A particle in a convex heptagon

The vertices are A(0, 0), B(6, 0), C(7, 1), D(6, 3), E(3, 4), F(1, 4) and G(0, 2). Bound the lowest eigenvalue λ of the continuum −∇² with hard walls.

Bounds are rounded outwards (lower ones down, upper ones up), and mean energies are rounded up. Gaps and errors come from the printed bounds.

Each side has a linear function d that vanishes on it, and a point's distance from it is d/|∇d|.

side | function | length | value at (3, 2) | length/distance
AB | d₁ = y | 6 | 2 | 3
BC | d₂ = y + 6 − x | √2 | 5 | 2/5
CD | d₃ = 15 − 2x − y | √5 | 7 | 5/7
DE | d₄ = 15 − x − 3y | √10 | 6 | 5/3
EF | d₅ = 4 − y | 2 | 2 | 1
FG | d₆ = 2x + 2 − y | √5 | 6 | 5/6
GA | d₇ = x | 2 | 3 | 2/3

The area is S = 23, the perimeter P = 19.049, and the last column adds up to Q = 8.2810. As d₁ + d₅ = 4, the inradius is R ≤ 4/(1 + 1) ≤ 2.000. With j = 2.4048255… the first zero of J₀, the classical inequalities for convex regions give:

name | inequality | bound
Hersch | λ ≥ (π/2R)² | 0.6168
Makai | λ ≥ (πP/4S)² | 0.4231
Faber–Krahn | λ ≥ πj²/S | 0.7899
Pólya–Szegő | λ ≤ j²Q/2S | 1.042
Pólya | λ ≤ (πP/2S)² | 1.693

Next, |∇ψ|² = (∂yψ)² + (∂xψ)². The longest chords in these directions are 4×(0, 1) (between F and (1, 0)) and 7×(1, 0) (between C and (0, 1)). On a chord t×v, the squared derivative along v costs at least π²/t², so λ ≥ π²(1/16 + 1/49) ≥ 0.8182.

Barta's bound is the infimum of −∇²φ/φ for a positive φ. With φ = d₁ d₃^0.7 d₄^0.4 d₅^0.6 d₇ that ratio is

1.05/d₃² + 2.4/d₄² + 0.24/d₅² + 1.4/(d₁d₃) + 2.4/(d₁d₄) + 1.2/(d₁d₅) − 2.8/(d₃d₄) − 0.84/(d₃d₅) + 2.8/(d₃d₇) − 1.44/(d₄d₅) + 0.8/(d₄d₇).

Exact Bernstein coefficients on 15 triangles show it to be at least 0.668. At (2.7, 2.2), where d = (2.2, 5.5, 7.4, 5.7, 1.8, 5.2, 2.7), it is 0.6699. This bound is below Faber–Krahn's.

Crouzeix–Raviart elements prove λ₂ ≥ 1.73, so Temple's bound is mean − variance/(1.73 − mean). The trial states are d₁d₂d₃d₄d₅d₆d₇ times a polynomial. The mean energy and variance below belong to the polynomial that is best for Temple, and Rayleigh's upper bound has its own.

degree | terms | mean | variance | Temple | Rayleigh | gap/Rayleigh | time
0 | 1 | 1.234 | 0.934 | no bound | 1.234 | – | 6 ms
1 | 3 | 1.074 | 0.4805 | 0.341 | 1.045 | 67% | 9 ms
2 | 6 | 1.0436 | 0.46406 | 0.3675 | 0.9943 | 63% | 10 ms
4 | 15 | 1.0338 | 0.39117 | 0.4719 | 0.9642 | 51% | 20 ms
6 | 28 | 1.0337 | 0.3045 | 0.5963 | 0.9563 | 38% | 30 ms
8 | 45 | 1.0402 | 0.255 | 0.6705 | 0.9539 | 30% | 50 ms

Lehmann–Goerisch with 821 quintic finite-element functions gives 0.9518063 ≤ λ ≤ 0.9518073. Measured from the latter, Temple's error at degree 8 is about 130 times Rayleigh's. At E, with 161.6°, ψ grows as r^1.11, but these polynomials as r².